Stability against breakup of charges (+3, −3, −2, +2) of masses (5, 5, 1.5, 1)

Four point charges move in continuous three-dimensional space, with H = Σ pᵢ²/2mᵢ + Σᵢ<ⱼ qᵢqⱼ/rᵢⱼ and ħ = 1. Particles 1 to 4 have charges +3, −3, −2, +2 and masses 5, 5, 1.5, 1. E is the bottom of the spectrum, at zero total momentum. Labels such as 12 name groups of particles. Is there a bound state, and by how much?

All bounds are rounded outwards (lower ones down, upper ones up). Percentages come from the printed numbers and, except the first trial function's, are rounded down.

By the HVZ theorem the continuum starts at the lowest breakup into two fragments. A trial energy proves binding only against lower bounds on those. A fragment with no attraction counts as 0, and a pair with attraction −g/r and ν = 1/mᵢ + 1/mⱼ has −g²/(2ν). Triples are bounded below by a verified local energy (Barta) or by their pairs. Upper bounds come from Gaussians or from their own breakups. Rounded outwards:
12: g = 9, ν = 0.4, energy −101.25
13: g = 6, ν = 13/15, energy [−20.76924, −20.76923]
24: g = 6, ν = 1.2, energy −15
34: g = 4, ν = 5/3, energy −4.8
123: [−101.41952, −101.25000], not shown to be below its pair 12
124: [−101.43744, −101.25000], not shown to be below its pair 12
134: [−20.79760, −20.76923], not shown to be below its pair 13
234: [−15.02000, −15.00000], not shown to be below its pair 24

The breakups are:
fragments | their charges | energy
12 + 34 | 0, 0 | −106.05
124 + 3 | +2, −2 | [−101.43744, −101.25000]
123 + 4 | −2, +2 | [−101.41952, −101.25000]
13 + 24 | +1, −1 | [−35.76924, −35.76923]
134 + 2 | +3, −3 | [−20.79760, −20.76923]
234 + 1 | −3, +3 | [−15.02000, −15.00000]
14 + 23 | +5, −5 | 0
The lowest is 12 + 34.

A first trial function is exp(−Σ aᵢⱼrᵢⱼ²), with a₁₂ = 140, a₁₃ = 0.091, a₂₄ = 0.048, a₃₄ = 1.6 and the rest zero. Its kinetic energy is (3/2)Σaν ≈ (3/2)(140 × 0.4 + 0.091 × 13/15 + 0.048 × 1.2 + 1.6 × 5/3) ≈ 88.2. Each ⟨1/r⟩ is √(8/(πΩ)), where Ω is the pair's resistance in a network of conductances aᵢⱼ: Ω₁₂ = 0.007141, Ω₁₃ = 7.268, Ω₁₄ = 7.458, Ω₂₃ = 7.270, Ω₂₄ = 7.460, Ω₃₄ = 0.6130. The potential energy is −9 × 18.88 − 6 × 0.5919 + 6 × 0.5843 + 6 × 0.5918 − 6 × 0.5843 − 4 × 2.038 ≈ −178.1. The total, about −89.9, is 15% short of −106.05000.

Sums of such Gaussians, with every aᵢⱼ locally optimized as a random search adds terms, under a growing cap on their widths, give in ball arithmetic the upper bounds U. Margins are relative, and rounded down.
Gaussians | U | margin below −106.05000 | seconds
1 | −90.006 | −15.2% | 0.04
3 | −104.703 | −1.28% | 0.2
8 | −105.860 | −0.180% | 0.4
20 | −106.04196 | −0.00759% | 0.9
60 | −106.04902 | −9.25×10⁻⁴% | 1.9
200 | −106.04957 | −4.06×10⁻⁴% | 9.2

The best U stays 4.3×10⁻⁴ above the fragments' upper bound, with ⟨r₂₄⟩ = 37 in the last trial state. So no binding is found, though these bounds don't exclude it. A separate splitting of H into triples gives E ≥ −106.43, so the binding energy is at most 0.380.